Relaxation rate of a birth–death process with inflow

A count n = 0, 1, 2, … rises by one at rate b(n) = 12 (inflow) and falls by one at rate d(n) = 0.05n(n − 1)(n − 2) + 10n/(n² + 4) (three-body loss + substrate-inhibited removal). Bound the generator's gap Δ, with no cut-off on n.

Bounds are rounded outwards (lower ones down, upper ones up), and the constant B in Hardy's inequality is rounded up. Percentages come from the printed bounds.

For any observable f, the differences f(n+1) − f(n) decay under a tridiagonal matrix whose row n is −d(n), a(n) = b(n) + d(n+1), −b(n+1). Constants drop out, so its lowest level is Δ. A positive trial vector with successive ratios v(n) gives Chen's Barta-type bound Δ ≥ inf κ(n), κ = a(n) − d(n)/v(n−1) − b(n+1)v(n).
With v = 1, κ = (3n⁶ + 3n⁵ + 21n⁴ − 3n³ − 164n² − 260n + 800)/[20(n² + 2n + 5)(n² + 4)], and runs 2, 0.5, 7/65, 77/130, 1.52, 161/58, …. Its least value is at n = 2, so Δ ≥ 7/65.

From π(n+1)/π(n) = b(n)/d(n+1), the equilibrium π runs 0.00012, 0.00073, 0.0035, 0.016, 0.060, 0.153, 0.245, 0.248, 0.166, 0.076, 0.025, 0.0059, …, with median 7. Hardy's inequality gives Δ ≥ 1/(4B), where B is the largest product of a tail's probability and the resistance Σ1/(πb) between it and the median. From the unrounded π, the largest on each side are 0.2336 × 0.8854 for n ≤ 5 and 0.2733 × 0.3354 for n ≥ 8. So Δ ≥ 1/(4 × 0.207) ≥ 1.20.

To force κ ≥ x, take p(n) = b(n+1)v(n) from the pivots p(n) = a(n) − x − b(n)d(n)/p(n−1):
n | b | d | a | p at x = 3.93, rounded down | at 3.94, up
0 | 12 | 0 | 14 | 10.07 | 10.06
1 | 12 | 2 | 14.5 | 8.186 | 8.175
2 | 12 | 2.5 | 1899/130 | 7.012 | 6.998
3 | 12 | 339/130 | 15.2 | 6.807 | 6.789
4 | 12 | 3.2 | 485/29 | 7.152 | 7.128
5 | 12 | 137/29 | 19.5 | 7.643 | 7.607
6 | 12 | 7.5 | 2525/106 | 8.115 | 8.05
7 | 12 | 1253/106 | 2548/85 | 8.566 | 8.416
8 | 12 | 1528/85 | 3252/85 | 9.145 | 8.687
9 | 12 | 2232/85 | 1273/26 | 10.57 | 8.749
10 | 12 | 961/26 | 62.38 | 16.48 | 7.745
11 | 12 | 50.38 | 2916/37 | – | −3.187
As p(10) ≥ b(11), continue with v = 1. Then κ(11 + j) − 3.93 ≥ (15j⁶ + 1005j⁵ + 27762j⁴ + 403977j³ + 3253997j² + 13668292j + 23126500)/[100(j² + 24j + 148)(j² + 22j + 125)] ≥ 0, so Δ ≥ 3.93. The pivot −3.187 shows that a finite block has a level at or below 3.94, so Δ ≤ 3.94.

The same two tests, with x optimized:
pivots kept | tail v | Δ ≥ | Δ ≤ | width over the best upper bound | seconds
2 | 1 | 0.107 | 9.35 | 235% | 0.2
4 | 1 | 0.511 | 5.91 | 137% | 0.2
6 | 1 | 2.16 | 4.81 | 67% | 0.2
8 | 1 | 3.61 | 4.21 | 15% | 0.2
10 | 1 | 3.922 | 3.969 | 1.2% | 0.2
12 | 1 | 3.93815 | 3.93946 | 0.033% | 0.2
14 | 1 | 3.93848 | 3.93850 | <0.001% | 0.2

So 3.93848 ≤ Δ ≤ 3.93850, a width of under 0.001% of the upper bound. Hardy reaches 30% of that bound, and v = 1 reaches 2.7%. The test function n has ⟨b⟩/Var n ≈ 12.0/2.43, about 1.25 times that bound (uncertified).